Temple's inequality for the quantum Fredrickson–Andersen model on a square

The bonds ⟨ij⟩ are 1–2, 1–4, 2–3, 3–4. Each site is 0 or 1 (excited, at energy δ), and at least one is excited. A site flips with amplitude −g times its number of excited neighbours. Enclose the lowest eigenvalue E₀ for
  (a) g = 1; δ = 6
  (b) g = 1; δ = 12

Bounds on energies and overlaps are rounded outwards (lower ones down, upper ones up). Percentages come from the rounded numbers as printed.

(a) No off-diagonal element is positive, so by Perron–Frobenius some ground state is nonnegative and has every symmetry. Up to the site permutations (1 2 3 4) and (1 3), the amplitudes (with their weights) are ψ₁ on 1000 (4), ψ₂ on 1100 (4), ψ₃ on 1010 (2), ψ₄ on 1110 (4), ψ₅ on 1111 (1). The weight w counts the configurations that share an amplitude. H is symmetric for the squared norm Σ wψ², and ⟨H⟩ = Σ wψ(Hψ)/Σ wψ². On the amplitudes, H acts as
  (Hψ)₁ = 6ψ₁ − 2ψ₂
  (Hψ)₂ = −2ψ₁ + 12ψ₂ − 2ψ₄
  (Hψ)₃ = 12ψ₃ − 4ψ₄
  (Hψ)₄ = −2ψ₂ − 2ψ₃ + 18ψ₄ − 2ψ₅
  (Hψ)₅ = −8ψ₄ + 24ψ₅

Delete row and column 1. What is left maps (1, 2, 1, 1) to (10, 20, 10, 16), so none of its levels is below the smallest entry-by-entry ratio of the second vector to the first (Barta). By interlacing, the second level of these equations is at least β = 10. Then ⟨(H − E₀)(H − β)⟩ ≥ 0 gives E₀ ≥ ⟨H⟩ − σ²/(β − ⟨H⟩), for a state of variance σ² with ⟨H⟩ < β (Temple), while E₀ ≤ ⟨H⟩.

ψ = (3, 1, 0, 0, 0) has Hψ = (16, 6, 0, −2, 0), and
  ⟨ψ|ψ⟩ = 36 + 4 = 40
  ⟨ψ|Hψ⟩ = 192 + 24 = 216
  ⟨Hψ|Hψ⟩ = 1024 + 144 + 16 = 1184
So ⟨H⟩ = 216/40 = 27/5 = 5.4 and σ² = 1184/40 − (216/40)² = 0.44. In terms of the three sums, Temple's bound is (β⟨ψ|Hψ⟩ − ⟨Hψ|Hψ⟩)/(β⟨ψ|ψ⟩ − ⟨ψ|Hψ⟩), so E₀ ≥ [10·216 − 1184]/[10·40 − 216] = 122/23 ≥ 5.3043.

ψ = (16, 5, 1, 1, 0) has Hψ = (86, 26, 8, 6, −8), and
  ⟨ψ|ψ⟩ = 1024 + 100 + 2 + 4 = 1130
  ⟨ψ|Hψ⟩ = 5504 + 520 + 16 + 24 = 6064
  ⟨Hψ|Hψ⟩ = 29584 + 2704 + 128 + 144 + 64 = 32624
So ⟨H⟩ = 6064/1130 = 3032/565 ≤ 5.3664 and σ² = 32624/1130 − (6064/1130)² ≈ 0.0729. Then E₀ ≥ [10·6064 − 32624]/[10·1130 − 6064] = 412/77 ≥ 5.3506. This state's squared overlap with the ground state is at least (β − ⟨H⟩)/(β − E₀) (Eckart), and so by the lower bound at least 0.996.

Hence 5.3506 ≤ E₀ ≤ 5.3664, a gap of 2.5% of the trial energy's depth below the best unsymmetrized configuration (at 6). Numerically (uncertified) E₀ ≈ 5.3611, so the lower bound has 66% of the slack.

(b) Now
  (Hψ)₁ = 12ψ₁ − 2ψ₂
  (Hψ)₂ = −2ψ₁ + 24ψ₂ − 2ψ₄
  (Hψ)₃ = 24ψ₃ − 4ψ₄
  (Hψ)₄ = −2ψ₂ − 2ψ₃ + 36ψ₄ − 2ψ₅
  (Hψ)₅ = −8ψ₄ + 48ψ₅

Delete row and column 1. What is left maps (2, 3, 1, 1) to (46, 68, 24, 40), so β = 68/3.

ψ = (4, 1, 0, 0, 0) has Hψ = (46, 16, 0, −2, 0), and
  ⟨ψ|ψ⟩ = 64 + 4 = 68
  ⟨ψ|Hψ⟩ = 736 + 64 = 800
  ⟨Hψ|Hψ⟩ = 8464 + 1024 + 16 = 9504
So ⟨H⟩ = 800/68 = 200/17 ≤ 11.7648 and σ² = 9504/68 − (800/68)² ≈ 1.3564. Then E₀ ≥ [(68/3)·800 − 9504]/[(68/3)·68 − 800] = 1618/139 ≥ 11.6402.

ψ = (6, 1, 0, 0, 0) has Hψ = (70, 12, 0, −2, 0), and
  ⟨ψ|ψ⟩ = 144 + 4 = 148
  ⟨ψ|Hψ⟩ = 1680 + 48 = 1728
  ⟨Hψ|Hψ⟩ = 19600 + 576 + 16 = 20192
So ⟨H⟩ = 1728/148 = 432/37 ≤ 11.6757 and σ² = 20192/148 − (1728/148)² ≈ 0.1110. Then E₀ ≥ [(68/3)·1728 − 20192]/[(68/3)·148 − 1728] = 3558/305 ≥ 11.6655. This state's squared overlap with the ground state is at least 0.999.

Hence 11.6655 ≤ E₀ ≤ 11.6757, a gap of 3.1% of the trial energy's depth below the best unsymmetrized configuration (at 12). Numerically E₀ ≈ 11.6710, so the lower bound has 54% of the slack.